Three spin-½ fermions in a harmonic trap with a barrier, in one dimension

Three spin-½ fermions (ħ = m = 1) move in the continuum on the whole line, in the potential v(x) = 0.5x² + 5 exp(−(x − 0.5)²). They have the Gaussian repulsion w(r) = exp(−4r²). E is the lowest doublet, and E′ the lowest quartet.

Bounds, including those on v, orbital energies and Onsager's cost, are rounded outwards (lower ones down, upper ones up). Gaps come from the printed numbers.

Cutting the line at ±5 with Neumann conditions can only lower E, and v ≥ 12.500 outside. With one, two or three particles out there, their repulsion dropped and the rest bounded as below, the energy is at least 4.251 + 12.500 = 16.751, 1.926 + 2 × 12.500 = 26.926 or 3 × 12.500 = 37.500. So a lower bound for |x| < 5 holds on the whole line, up to 16.751.

Inside the cuts, orbitals 1 to 5 have energies of at least 1.926, 3.503, 3.670, 5.039, 5.528. Dropping w gives E ≥ 2 × 1.926 + 3.503 = 7.355.

Onsager: w is positive definite, so the three particles with countercharges 0.7, 0.9 and 0.5 at −1.75, −1 and 2 have energy ≥ 0, self-terms included. In place of their repulsion, v gains 0.7w(|x + 1.75|) + 0.9w(|x + 1|) + 0.5w(|x − 2|), at a cost of ½(3 + 0.7² + 0.9² + 0.5²)w(0) + 0.63w(0.75) + 0.45w(3) + 0.35w(3.75) ≤ 2.342. The new levels inside the cuts give E ≥ 2 × 2.649 + 3.776 − 2.342 = 6.732, worse than dropping w.

A preliminary trial state gives E ≤ 7.78. Bazley's inequality w ≥ P[P(w + c)⁻¹P]⁻¹P − c holds for any projection P and shift c > 0. If P keeps the orbital products with energy under the cutoff 7.78 + 3c, all others stay at or above 7.78, and a finite matrix gives the bound. Projected singly, the pairs in the orbitals (1,1,2), even or odd under exchange, would trade means for harmonic means:
pair | number | ⟨w⟩ | 1/⟨1/(w + 0.3)⟩ − 0.3
(1,1) even | 1 | 0.425 | 0.243
(1,2) odd | 1.5 | 0.0268 − 0.0184 ≈ 0.0084 | 0.0042
(1,2) even | 0.5 | 0.0268 + 0.0184 ≈ 0.0452 | 0.0154
First order is about 7.355 + 0.425 + 1.5 × 0.0084 + 0.5 × 0.0452 ≈ 7.815. The cutoff 8.68 keeps two doublets and gives 7.609. The best trial state's main configurations in the first eight orbitals have these uncertified weights.
orbitals | energy | in that matrix's lowest state | in the best trial state
(1,1,2) | 2 × 1.926 + 3.503 = 7.355 | 0.9710 | 0.9465
(1,1,3) | 2 × 1.926 + 3.670 = 7.522 | 0.0290 | 0.0467
(2,3,3) | 3.503 + 2 × 3.670 = 10.843 | left out | 0.0021
(1,2,4) | 1.926 + 3.503 + 5.039 = 10.468 | left out | 0.0021
(1,2,5) | 1.926 + 3.503 + 5.528 = 10.957 | left out | 0.0006
(1,2,3) | 1.926 + 3.503 + 3.670 = 9.099 | left out | 0.0003
(2,2,3) | 2 × 3.503 + 3.670 = 10.676 | left out | 0.0003
all others | – | under 0.0005 | 0.0014

Rayleigh–Ritz with walls at ±5 gives upper bounds, and gaps are relative to w's effect, 0.413.
c | cutoff | Neumann states | lower | upper | gap | time
0.3 | 8.68 | 2 | 7.60 | 7.80 | 48% | 20 ms
1 | 10.78 | 14 | 7.712 | 7.787 | 18% | 30 ms
2 | 13.78 | 51 | 7.751 | 7.773 | 5.3% | 40 ms
3 | 16.78 | 127 | 7.7605 | 7.7705 | 2.4% | 50 ms
7 | 28.78 | 910 | 7.76760 | 7.76842 | 0.20% | 0.43 s
So 7.76760 ≤ E ≤ 7.76842. The trial state has ⟨Σw⟩ ≈ 0.379 and largest natural occupations 1.993, 1.000, 0.006, 0.001.

The same method encloses the other state.
state | bound without w (inside the cuts) | main orbitals and weight | lower | upper | minus E
lowest quartet | 9.099 | (1,2,3), over 99% | 9.17021 | 9.17038 | [1.40179, 1.40278]

Other repulsions give:
w | E | E′ − E
0.1 exp(−4r²) | [7.40092, 7.40097] | [1.70606, 1.70614]
0.25 exp(−4r²) | [7.46639, 7.46663] | [1.65128, 1.65157]
0.5 exp(−4r²) | [7.57079, 7.57162] | [1.56406, 1.56505]
1.5 exp(−4r²) | [7.9465, 7.9513] | [1.2513, 1.2572]